The size of the ground state of a sum of inverse powers, from energies alone

In the continuum in three dimensions, H = −∇² + V(r) (ħ = 1, mass ½), with V(r) = −4/r + 0.5/r^(3/2). Without its wavefunction, bound the ground state's kinetic energy ⟨T⟩, ⟨r²⟩, ⟨1/r⟩, the probability P of r < 0.6, and the polarizability α, defined by the second-order shift −½αF² under a potential Fz. Each gap is relative to the middle of its interval.

Bounds are rounded outwards (lower ones down, upper ones up), and the least transition energy Δ is rounded down. Gaps and other percentages come from the printed numbers.

Validated node counts give −2.61443 < E < −2.614429 for the ground state, and put the lowest p level above −0.824541. So every dipole transition costs at least Δ = 1.78988. The Thomas–Reiche–Kuhn sum Σ(Eₙ − E)|⟨n|z|0⟩|² = 1 then gives ⟨r²⟩ ≤ 3/Δ ≤ 1.6761 and ⟨T⟩ ≥ 3Δ/4 ≥ 1.3424 (Bertlmann–Martin).

For any f, the ground-state energy E(δ) of H + δf is concave in δ, with slope ⟨f⟩ at 0. So ⟨f⟩ lies between (E(δ) − E)/δ and (E − E(−δ))/δ, which need only lower bounds on E(±δ) and the upper bound on E. A numerical wavefunction was used to choose the size of δ, but any δ gives valid bounds.

For f = T, which changes the mass:
δ | E(δ) above | lower | E(−δ) above | upper | gap
0.1 | −2.4223 | 1.92 | −2.8420 | 2.28 | 17%
0.02 | −2.573449 | 2.049 | −2.656813 | 2.120 | 3.4%
0.004 | −2.606124 | 2.076 | −2.622792 | 2.091 | 0.72%

For f = r², H − δf is unbounded below, which gives no upper bound:
δ | E(δ) above | lower
0.2 | −2.3778 | 1.18
0.04 | −2.562460 | 1.299
0.008 | −2.603764 | 1.3331

For f = 1/r:
δ | E(δ) above | lower | E(−δ) above | upper | gap
0.2 | −2.33479 | 1.398 | −2.91080 | 1.482 | 5.8%
0.04 | −2.557166 | 1.431 | −2.672362 | 1.449 | 1.3%
0.008 | −2.602924 | 1.4381 | −2.625963 | 1.4418 | 0.26%

For P, f is 1 inside r = 0.6 and 0 outside:
δ | E(δ) above | lower | E(−δ) above | upper | gap
1 | −2.3862 | 0.228 | −2.8921 | 0.278 | 20%
0.2 | −2.564980 | 0.2472 | −2.665858 | 0.2572 | 4.0%
0.04 | −2.604383 | 0.2511 | −2.624556 | 0.2532 | 0.83%

From ⟨T⟩ ≤ 2.091, Heisenberg's inequality gives ⟨r²⟩ ≥ 2.25/⟨T⟩ ≥ 1.0760, and its Coulomb version gives ⟨1/r⟩ ≤ √⟨T⟩ ≤ 1.4461. The first is exact for a Gaussian and the second for an exponential. At the uncertified true values, ⟨T⟩ ≈ 2.0835, ⟨r²⟩ ≈ 1.3427 and ⟨1/r⟩ ≈ 1.4400, these two inequalities miss by 20% and 0.24%, while the sum rule misses ⟨r²⟩ by 25% and ⟨T⟩ by 36%.

Altogether 1.3331 ≤ ⟨r²⟩ ≤ 1.6761. Since α = 2Σ|⟨n|z|0⟩|²/(Eₙ − E), Cauchy–Schwarz with the sum rule gives α ≥ ⟨r²⟩²/4.5 ≥ 0.39 (Kirkwood), and replacing each denominator by Δ gives α ≤ 2⟨r²⟩/(3Δ) ≤ 0.63.

The same steps for other parameters, each with its own small δ:
- V = −4/r + 2/r^(3/2) has Δ = 0.4461 and 0.3345 ≤ ⟨T⟩ ≤ 0.3925, so 5.732 ≤ ⟨r²⟩ ≤ 6.725, which miss the uncertified 6.2374 by 8.1% and 7.8%. Concavity gives ⟨r²⟩ ≥ 6.208, so 8.56 ≤ α ≤ 10.1.
- V = −4/r + 6/r^(3/2) has Δ = 0.033571 and 0.02517 ≤ ⟨T⟩ ≤ 0.03073, so 73.21 ≤ ⟨r²⟩ ≤ 89.37, which miss the uncertified 87.435 by 16% and 2.2%. Concavity gives ⟨r²⟩ ≥ 87.30, so 1693 ≤ α ≤ 1775.